He⁺ in an octant of a ball with a harmonic potential and a Neumann wall: local-energy bounds

In atomic units, H = −½∇² − 2/r + 0.0002r² acts in the 3D continuum region r < 8, 0 < θ < π/2, 0 < φ < π/2, with ∂ψ/∂r = 0 at r = 8 and ψ = 0 on the flat part of the boundary. Bound E, the lowest level with the angular factor sin²θ cos θ sin 2φ, from both sides. Levels are counted within that sector.

Bounds are rounded outwards (lower ones down, upper ones up). Gaps come from the printed numbers.

The angular factor is an eigenfunction of the angular Laplacian with eigenvalue −12. Put r = 8x and write the radial function as r³ f(x). On 0 < x < 1,
  Hf = [−625x f″ − 5000f′ − (20000 − 1024x³)f]/(80000x).
The boundary condition is f′(1) = −3f(1). If f > 0 inside, E lies between the extremes of the local energy e = Hf/f (Barta). For e to stay finite, f needs f′(0) = −4f(0) (the cusp).

For f = a₀ + a₁x + a₂x² that means 4a₀ + a₁ = 0 and 3a₀ + 4a₁ + 5a₂ = 0, so f = 5 − 20x + 13x². It has a zero between 0 and 1/2, since f(1/2) = −7/4, and gives no bound.

Degree 5 allows:
  f = 31 − 124x + 236x² − 248x³ + 137x⁴ − 31x⁵,
  f′ = −124 + 472x − 744x² + 548x³ − 155x⁴,
  f″ = 472 − 1488x + 1644x² − 620x³,
  80000x·Hf = −175000x − 70000x² + 1224244x³ − 1704476x⁴ + 861664x⁵ − 253952x⁶ + 140288x⁷ − 31744x⁸,
  e = (−43750 − 17500x + 306061x² − 426119x³ + 215416x⁴ − 63488x⁵ + 35072x⁶ − 7936x⁷)/(620000 − 2480000x + 4720000x² − 4960000x³ + 2740000x⁴ − 620000x⁵).
Expand both polynomials in x^j(1 − x)^(7 − j):
j | numerator | denominator | ratio
0 | −43750 | 620000 | −0.071
1 | −323750 | 1860000 | −0.174
2 | −717689 | 2860000 | −0.251
3 | −689564 | 3140000 | −0.220
4 | −309700 | 2200000 | −0.141
5 | −94594 | 860000 | −0.110
6 | −31077 | 200000 | −0.155
7 | −2244 | 20000 | −0.112
The denominators are positive, so f has no other zero and e is a weighted mean of the ratios. Rows 2 and 0, rounded outwards, prove −0.251 ≤ E ≤ −0.070. Subdivision sharpens that to −0.190 ≤ E ≤ −0.070, with e least near x = 0.46.

Degree 8 does better:
  f = 41 − 164x + 332x² − 448x³ + 443x⁴ − 325x⁵ + 168x⁶ − 54x⁷ + 8x⁸,
  f′ = −164 + 664x − 1344x² + 1772x³ − 1625x⁴ + 1008x⁵ − 378x⁶ + 64x⁷,
  f″ = 664 − 2688x + 5316x² − 6500x³ + 5040x⁴ − 2268x⁵ + 448x⁶,
  80000x·Hf = −455000x + 1760000x² − 3180516x³ + 3159564x⁴ − 1350032x⁵ − 511252x⁶ + 933632x⁷ − 492800x⁸ + 172032x⁹ − 55296x¹⁰ + 8192x¹¹,
  e = (−113750 + 440000x − 795129x² + 789891x³ − 337508x⁴ − 127813x⁵ + 233408x⁶ − 123200x⁷ + 43008x⁸ − 13824x⁹ + 2048x¹⁰)/(820000 − 3280000x + 6640000x² − 8960000x³ + 8860000x⁴ − 6500000x⁵ + 3360000x⁶ − 1080000x⁷ + 160000x⁸).
Expand both polynomials in x^j(1 − x)^(10 − j):
j | numerator | denominator | ratio
0 | −113750 | 820000 | −0.13872
1 | −697500 | 4920000 | −0.14177
2 | −1953879 | 14020000 | −0.13936
3 | −3381141 | 24480000 | −0.13812
4 | −3999383 | 28740000 | −0.13916
5 | −3317374 | 23700000 | −0.13997
6 | −1928622 | 13880000 | −0.13895
7 | −788897 | 5680000 | −0.13889
8 | −221545 | 1560000 | −0.14202
9 | −37184 | 260000 | −0.14302
10 | −2869 | 20000 | −0.14345
Rows 10 and 3, rounded outwards, prove −0.14345 ≤ E ≤ −0.13811.

The next level in the sector is Δ ≈ 0.280 higher. Polynomials fitted to flatten e about a numerical solution's energy, checked exactly, give:
degree | lower | upper | gap/Δ | seconds
4 | −0.30 | −0.01 | 1.0 | 0.006
6 | −0.147 | −0.135 | 0.043 | 0.009
8 | −0.14145 | −0.14118 | 9.6e-4 | 0.01
10 | −0.1413231 | −0.1413192 | 1.4e-5 | 0.02
13 | −0.1413211647 | −0.1413211607 | 1.4e-8 | 0.03

At E ≈ −0.1413 the eigenfunction's series begins 1 − 4x + 8.12x² − 11.1x³ + 11.4x⁴ − 9.54x⁵, and f/41 begins 1 − 4x + 8.10x² − 10.9x³ + 10.8x⁴ − 7.93x⁵. The printed f of degree 8 has ⟨r⟩ ≈ 6.428, against 6.439 for the eigenfunction (both uncertified). Its bounds are 0.019 Δ apart, while its mean energy is only 2.1e-5 Δ above E (from unrounded values).

The sector's lowest level of H + gr² is concave in g, with slope ⟨r²⟩. Local-energy bounds put it above −0.137044 at g = 0.0001, above −0.145613 at g = −0.0001 and below −0.141321 at g = 0. The two chords give 42.77 ≤ ⟨r²⟩ ≤ 42.92.